28 strictly correlated electrons in an exponential dot with a Gaussian core

In the continuous plane, 28 electrons have a density ρ that is the sum of a part ∝ exp(−r²), holding 0.5, and a part ∝ exp(−2r/3), holding 27.5. Pairs at distance d repel with w = 1/d − 1/√(d² + 4). V is the least mean repulsion of any plan, a joint distribution of the 28 positions with density ρ.

Bounds on V are rounded outwards (lower ones down, upper ones up), and percentages come from the printed numbers unless stated otherwise.

A first bound uses only ∫r²ρ = 0.5·1 + 27.5·13.5 = 371.75. As Σ_{i<j} d² = 28Σ|r_i|² − |Σr_i|², the mean d² of the 378 pairs is at most (2/27)·371.75 ≈ 27.5, and since w is falling and convex in d², V is at least 378 times w at that d²: V ≥ 4.7.

Upper bounds. The mean number N(r) within r is 1, 2, … at r = 0.425, 0.629, 0.800, 0.957, 1.11, 1.25, 1.40, 1.54, 1.69, 1.84, 1.99, 2.14, 2.31, 2.47, 2.65, 2.84, 3.03, 3.24, 3.47, 3.72, 4.00, 4.32, 4.68, 5.12, 5.67, 6.43, 7.69. Cut ρ into 2800 thin annuli of equal weight, deal them into 100 equally likely configurations, optimize each one's angles and rotate it at random. Placing electrons at N(r) = t, 1 + t, 2 + t, … for 0 < t < 1 gives V ≤ 31.283, the zigzag t, 2 − t, 2 + t, 4 − t, 4 + t, … gives 31.227, and annealing the deal gives 31.113 (33 s).

Lower bounds. Suppose w ≥ g = u(r) + u(r′) + Σ_{l≤L} K_l(r, r′) cos lθ at all radii and mutual angles θ, where each kernel K_l is positive semidefinite. Summed over all pairs and self-pairs, its term is a sum of squared multipole moments, which average at least those of ρ (zero for l > 0). So V ≥ 27∫ρu + ½∬ρρK₀ − ½Σ∫ρK_l(r, r). A semidefinite program finds g in 22 radial splines, and interval arithmetic checks it everywhere, lowering it slightly where needed. Gaps to the best plan are relative to its repulsion:
L | unknowns | V ≥ | gap | time | g at r = r′ = 2.5
0 | 253 | 12.918 | 58% | 4 s | 0.0143
1 | 506 | 21.645 | 30% | 11 s | 0.0363 + 0.0395 cos θ
2 | 759 | 26.389 | 15% | 16 s | 0.0613 + 0.0821 cos θ + 0.0351 cos 2θ
3 | 1012 | 28.865 | 7.2% | 18 s | 0.0845 + 0.1207 cos θ + 0.0659 cos 2θ + 0.0264 cos 3θ
4 | 1265 | 30.086 | 3.3% | 22 s | 0.1043 + 0.1533 cos θ + 0.0934 cos 2θ + 0.0478 cos 3θ + 0.0177 cos 4θ
6 | 1771 | 30.915 | 0.64% | 41 s | 0.1291 + 0.1944 cos θ + 0.1278 cos 2θ + 0.0758 cos 3θ + 0.0402 cos 4θ + 0.0182 cos 5θ + 0.0056 cos 6θ
8 | 2277 | 31.023 | 0.29% | 70 s | 0.1381 + 0.2100 cos θ + 0.1410 cos 2θ + 0.0873 cos 3θ + 0.0498 cos 4θ + 0.0257 cos 5θ + 0.0114 cos 6θ + 0.0040 cos 7θ + 0.0009 cos 8θ
12 | 3289 | 31.031 | 0.26% | 130 s | 0.1385 + 0.2107 cos θ + 0.1417 cos 2θ + 0.0880 cos 3θ + 0.0503 cos 4θ + 0.0260 cos 5θ + 0.0116 cos 6θ + 0.0041 cos 7θ + 0.0010 cos 8θ + 0.0001 cos 9θ + 0.0002 cos 10θ + 0.0002 cos 11θ + 0.0001 cos 12θ

So 31.031 ≤ V ≤ 31.113. What follows is uncertified. In the best plan, multipole fluctuations account for 3% of the unrounded gap (l = 1), 3% (l = 2), 3% (l = 3), 3% (l = 4), 5% (l = 5), 2% (l = 6), 3% (l = 9) and 2% (l = 10). The rest is any other l, w − g on the plan's pairs, and discretization.

The bound's derivative approximates the Kantorovich potential v = δV/δρ; a trap −v would balance the repulsion. The last three columns are averages over the best plan, for an electron at r and for the count within r:
r | N(r) | ρ | v − v(11) | outward force | distance to nearest neighbour | count's variance
0.18 | 0.20 | 1.9 | 6.43 | 0.71 | 0.82 | 0.2
0.32 | 0.59 | 1.7 | 6.29 | 1.3 | 0.80 | 0.2
0.89 | 3.57 | 1.1 | 5.20 | 2.3 | 0.85 | 0.3
1.3 | 6.33 | 0.85 | 4.28 | 2.2 | 0.97 | 0.4
1.8 | 9.76 | 0.59 | 3.28 | 1.8 | 1.1 | 0.6
2.2 | 12.35 | 0.45 | 2.61 | 1.5 | 1.3 | 0.6
2.7 | 15.27 | 0.32 | 1.94 | 1.2 | 1.5 | 0.6
3.3 | 18.25 | 0.22 | 1.34 | 0.83 | 1.7 | 0.4
4.1 | 21.33 | 0.13 | 0.814 | 0.51 | 2.1 | 0.2
5.3 | 24.36 | 0.057 | 0.392 | 0.23 | 2.8 | 0.5
8.6 | 27.40 | 0.0063 | 0.0544 | 0.037 | 5.4 | 0.6
11 | 27.85 | 0.0013 | 0 | 0.013 | 7.5 | 0.1

How closely the rounded series for g follow w at r = r′ = 2.5:
θ | w | L = 1 | L = 2 | L = 4 | L = 12
15° | 1.0569 | 0.0745 | 0.1710 | 0.3759 | 0.5567
30° | 0.3530 | 0.0705 | 0.1500 | 0.2749 | 0.3289
45° | 0.1613 | 0.0642 | 0.1194 | 0.1612 | 0.1603
60° | 0.0877 | 0.0561 | 0.0848 | 0.0776 | 0.0860
75° | 0.0540 | 0.0465 | 0.0522 | 0.0381 | 0.0540
90° | 0.0367 | 0.0363 | 0.0262 | 0.0286 | 0.0364
105° | 0.0270 | 0.0261 | 0.0097 | 0.0264 | 0.0270
120° | 0.0213 | 0.0166 | 0.0027 | 0.0199 | 0.0212
150° | 0.0158 | 0.0021 | 0.0077 | 0.0094 | 0.0157
180° | 0.0143 | −0.0032 | 0.0143 | 0.0143 | 0.0143

Each program's dual is a relaxed pair distribution. In any plan 28 + 2⟨Σ_{i<j} cos lθ⟩ is a mean square, but these distributions need to keep it nonnegative only for l ≤ L:
l | L = 1 | L = 2 | L = 4 | L = 12 | plan
1 | 0.5 | 0.3 | 0.2 | 0.3 | 0.3
2 | −713 | 1.7 | 1.4 | 0.5 | 2.2
3 | 107 | −684 | 1.9 | 4 | 2.6
4 | 742 | 138 | 8 | 3 | 1.1
5 | −100 | 69 | −551 | 5 | 5
6 | −641 | 668 | 178 | 15 | 8